Six quantum particles joined as a network of 9 bonds: bounds from springs

Six distinguishable particles of mass 1, except that numbers 1 and 3 have mass 10, move in the three-dimensional continuum at zero total momentum. They are bonded along 13, 15, 16, 25, 26, 35, 36, 45, 46, and H = Σpᵢ²/2mᵢ + Σ_bonds v(r), with ħ = 1. Bound the ground-state energy E for v = ln r and v = r⁴.

Bounds are rounded outwards (lower ones down, upper ones up), and the constants in their formulas in the safe direction. Percentages come from the printed numbers.

If the kinetic energy is at least Σap², with each p conjugate to its bond, then E is at least the sum of the lowest levels e(a) of ap² + v. The naive split divides each particle's 1/2m equally among its bonds. Any springs kr²/2 on the bonds give a split that wastes nothing: if their ground state has ⟨r²⟩ = (3/2)D on a bond, then a = kD²/2 and p = Σₗ⟨rₗ·r⟩pₗ/⟨r²⟩ (optimized Hall–Post). In the tables D, a and e are rounded down in turn, and sums count each bond of a row. For k = 1 the normal modes' z = ω² solve (5z − 2)(z − 2)(z − 4)(5z² − 31z + 24) = 0, and are 0.400, 0.907, 2, 4, 5.29, so Σω = ΣD ≈ 7.30.
bonds | naive a | D | a
13 | 1/60 + 1/60 = 1/30 | 0.31622 | 0.04999
15, 16, 35, 36 | 1/60 + 1/8 = 17/120 | 0.66650 | 0.22211
25, 26, 45, 46 | 1/4 + 1/8 = 3/8 | 1.07934 | 0.58248

For v = ln r, scaling gives e(a) ≥ 1.04433 + (ln a)/2. The best springs obey k ∝ 1/D, solved by iteration (0.05 s) and rounded.
bond | naive e | e at k = 1 | tuned k | D | a | e
13 | −0.6563 | −0.4537 | 1 | 0.38924 | 0.07575 | −0.2459
15 (×4) | 0.0671 | 0.2920 | 0.32 | 1.22778 | 0.24119 | 0.3332
25 (×4) | 0.5539 | 0.7740 | 0.15 | 2.62486 | 0.51674 | 0.7142
Summing over bonds gives E ≥ 1.8277 (naive), 3.8103 (k = 1) and 3.9437 (tuned k). Parabolas α + 2.88 kr²/2 that touch v lie above it, so envelope theory gives Σα + (3/2)Σω ≤ −3.1869 + 5.3036 × √2.88, and E ≤ 5.8137. A Gaussian with variances sD has ⟨H⟩ ≤ 1.3259/s + 4.5 ln s + 5.1521, so E ≤ 4.1532 at s = 0.295. Write it as exp(−ρ²/4s). Any function of this hyperradius ρ sees at most −0.35358∇² + 9 ln ρ − 6.7274 in 15 dimensions, the operator that reproduces those terms, so E ≤ 4.1039. A sum of 50 Gaussians reaches 4.0231 (12 s).
Thus 3.9437 ≤ E ≤ 4.0231. Relative to ⟨T⟩ = 4.5, the three splits fall short by 49%, 4.7% and 1.8%, and the envelope misses by 40%. Tuning the springs closes 63% of the gap left at k = 1.

For v = r⁴, scaling gives e(a) ≥ 3.79967 a^(2/3). The best springs obey k ∝ D, solved by iteration (0.04 s) and rounded.
bond | naive e | e at k = 1 | tuned k | D | a | e
13 | 0.393 | 0.5156 | 0.39 | 0.42835 | 0.03577 | 0.4125
15 (×4) | 1.032 | 1.3935 | 0.7 | 0.77528 | 0.21037 | 1.3440
25 (×4) | 1.975 | 2.6501 | 1 | 1.10533 | 0.61087 | 2.7355
Summing over bonds gives E ≥ 12.421 (naive), 16.6900 (k = 1) and 16.7305 (tuned k). Parabolas α + 3.53 kr²/2 that touch v lie below it, so envelope theory gives Σα + (3/2)Σω ≥ −4.761 + 10.138 × √3.53, and E ≥ 14.286. A Gaussian with variances sD has ⟨H⟩ ≤ 2.5347/s + 112.13 s², so E ≤ 16.942 at s = 0.224. Functions of its hyperradius see at most −0.67592∇² + 0.43973 ρ⁴ in 15 dimensions, so E ≤ 16.877. A sum of 50 Gaussians reaches 16.801 (3.1 s).
Thus 16.7305 ≤ E ≤ 16.801. Relative to the best upper bound, the three splits fall short by 26%, 0.66% and 0.42%, and the envelope misses by 15%. Tuning the springs closes 36% of the gap left at k = 1.